Ground-state bootstrap of two coupled Kerr oscillators with two-photon driving

Bosonic modes a and b have, with no cut-off on the number of quanta,
  H = a†²a² + 2a†a − (a†² + a²) + 0.5b†²b² − b†b + (a†b + b†a).
Bound its lowest eigenvalue E₀ on both sides.

Bounds, including derived ones, are rounded outwards (lower ones down, upper ones up). Widths and growth factors come from the printed numbers, and keep two significant digits.

Means are taken in a ground state, averaged over (a, b) → (−a, −b) and complex conjugation, so they are real. The equations of motion are
  [a, H] = 2a†a² − 2a† + 2a + b
  [b, H] = b†b² + a − b
Stationarity, ⟨[O, H]⟩ = 0, gives
  O = a²: 4⟨a†a³⟩ + 6⟨a²⟩ − 4⟨a†a⟩ + 2⟨ab⟩ − 2 = 0
  O = a†b: −2⟨a†b†a²⟩ + ⟨b†²ab⟩ + ⟨a†a⟩ + 2⟨ab⟩ − 3⟨b†a⟩ − ⟨b†b⟩ = 0
  O = ab: 2⟨a†a²b⟩ + ⟨b†ab²⟩ + ⟨a²⟩ + ⟨ab⟩ − 2⟨b†a⟩ + ⟨b²⟩ = 0
  O = b²: 2⟨b†b³⟩ + 2⟨ab⟩ − ⟨b²⟩ = 0
No operator lowers the ground energy, so ⟨O†[H, O]⟩ ≥ 0:
  O = a: −2⟨a†²a²⟩ + 2⟨a²⟩ − 2⟨a†a⟩ − ⟨b†a⟩ ≥ 0
  O = a†: 2⟨a†²a²⟩ − 2⟨a²⟩ + 6⟨a†a⟩ + ⟨b†a⟩ + 2 ≥ 0
  O = b: −⟨b†²b²⟩ − ⟨b†a⟩ + ⟨b†b⟩ ≥ 0
  O = b†: ⟨b†²b²⟩ + ⟨b†a⟩ + ⟨b†b⟩ − 1 ≥ 0
  O = a†a: 4⟨a²⟩ − ⟨b†a⟩ ≥ 0
  O = a†b: 2⟨a†²b†a²b⟩ − ⟨a†b†²ab²⟩ − ⟨a†b†a²⟩ − 2⟨b†a²b⟩ + 7⟨a†b†ab⟩ + ⟨b†²ab⟩ − ⟨b†²b²⟩ − ⟨b†a⟩ + 3⟨b†b⟩ ≥ 0

For a short certificate, H equals −2.8 + Σ v†Gv, where the positive pivots of G's Gaussian elimination show that it is a sum of squares:
  v = (a², b†b, b†a, a†b, a†a, 1), G = [0.9721, 0, 0, 0, 0, −0.804; 0, 0.5, 0.159, −0.159, −0.1129, −0.9381; 0, 0.159, 0.148, 0, −0.0366, −0.129; 0, −0.159, 0, 0.0778, 0.0366, 0.3867; 0, −0.1129, −0.0366, 0.0366, 0.0279, 0.21015; −0.804, −0.9381, −0.129, 0.3867, 0.21015, 2.7438], pivots ≈ 0.97, 0.50, 0.097, 0.0010, 0.0013, 0.023
    v†Gv = a†²a² + 0.5b†²b² − 0.804(a†² + a²) + 0.5962a†a + 0.4533(a†b + b†a) − 1.2984b†b + 2.7438
  v = (b, a, b†, a†), G = [0.276, 0.565, 0, −0.0674; 0.565, 1.37, 0.0674, −0.196; 0, 0.0674, 0.0224, −0.0183; −0.0674, −0.196, −0.0183, 0.0338], pivots ≈ 0.28, 0.21, 0.0011, 0.0016
    v†Gv = −0.196(a†² + a²) + 1.4038a†a + 0.5467(a†b + b†a) + 0.2984b†b + 0.0562
So E₀ ≥ −2.8.

By themselves, squares O†O with O above degree 2 add nothing, since their leading terms can't cancel. They count in the rows that impose both ⟨O†O⟩ ≥ 0 and ⟨O†[H, O]⟩ ≥ 0. The table has the least and greatest ⟨H⟩ that the constraints allow, for all O up to a degree, from exactly checked semidefinite duals. The width between them is relative to 0.518, the best upper bound's gain over the best coherent state, whose energy is about −1.951.

constraints | free moments | lower | upper | width | seconds
squares only | 25 | −2.551 | none | — | 0.03
both, degree 2 | 35 | −2.544 | −0.869 | 3.2 | 0.1
both, degree 3 | 76 | −2.481 | −2.360 | 0.23 | 0.7
both, degree 4 | 138 | −2.46865807 | −2.424 | 0.086 | 7
both, degree 5 | 225 | −2.468657884 | −2.468657883 | 1.9×10⁻⁹ | 69

A trial state with 30 oscillator states a mode gives E₀ ≤ −2.468657883. With constraints left out at degree 4, each bound's distance from the opposite end of the best interval, [−2.468657884, −2.468657883], grows by the factor in brackets:

restriction | lower | upper
O above degree 2 only annihilates | −2.500 (×1.7×10⁵) | −1.631 (×19)
O above degree 2 has at most one creation operator | −2.4701 (×7700) | −2.304 (×3.7)
no O above degree 2 mixes modes | −2.484 (×82000) | −2.071 (×8.9)
⟨O†[H, O]⟩ ≥ 0 only to degree 3, stationarity kept | −2.46865808 (×1.1) | −2.422 (×1.0)
⟨O†O⟩ only to degree 3 | −2.4697 (×5600) | −2.410 (×1.3)

With ⟨H⟩ at most the trial state's energy, the constraints bound other means, beside uncertified values.

mean of | certified at degree 4 | an optimum with squares only
a†a | [0.63237, 0.63238] | 0.68
b†b | [1.88905, 1.88906] | 2.00
a†²a² | [0.51407, 0.51408] | 0.55
a†² + a² | [1.40353, 1.40354] | 1.47
a†b + b†a | [−2.02448, −2.02447] | −2.20
a†b† + ab | [−1.75489, −1.75488] | −1.80
a†b†ab | [1.06525, 1.06526] | 1.20

The best coherent state, rounded to a = −0.9 and b = 1.3, gives E₀ ≤ −1.945. On the Fock states |0, 2⟩, |1, 1⟩, |1, 3⟩, |2, 2⟩, |3, 1⟩,
  H = [−1, √2, 0, −√2, 0; √2, 1, 0, 0, −√6; 0, 0, 2, √6, 0; −√2, 0, √6, 5, √6; 0, −√6, 0, √6, 11],
and the vector (1, −0.56, −0.18, 0.31, −0.16) gives E₀ ≤ −2.23. The ratio ⟨a†²a²⟩/⟨a†a⟩² is in [1.2854, 1.2856], so the quanta are bunched. The variance of i(a† − a) is in [0.8612, 0.8613], below the vacuum's 1. The covariance of a†a and b†b is negative, in [−0.12936, −0.12931].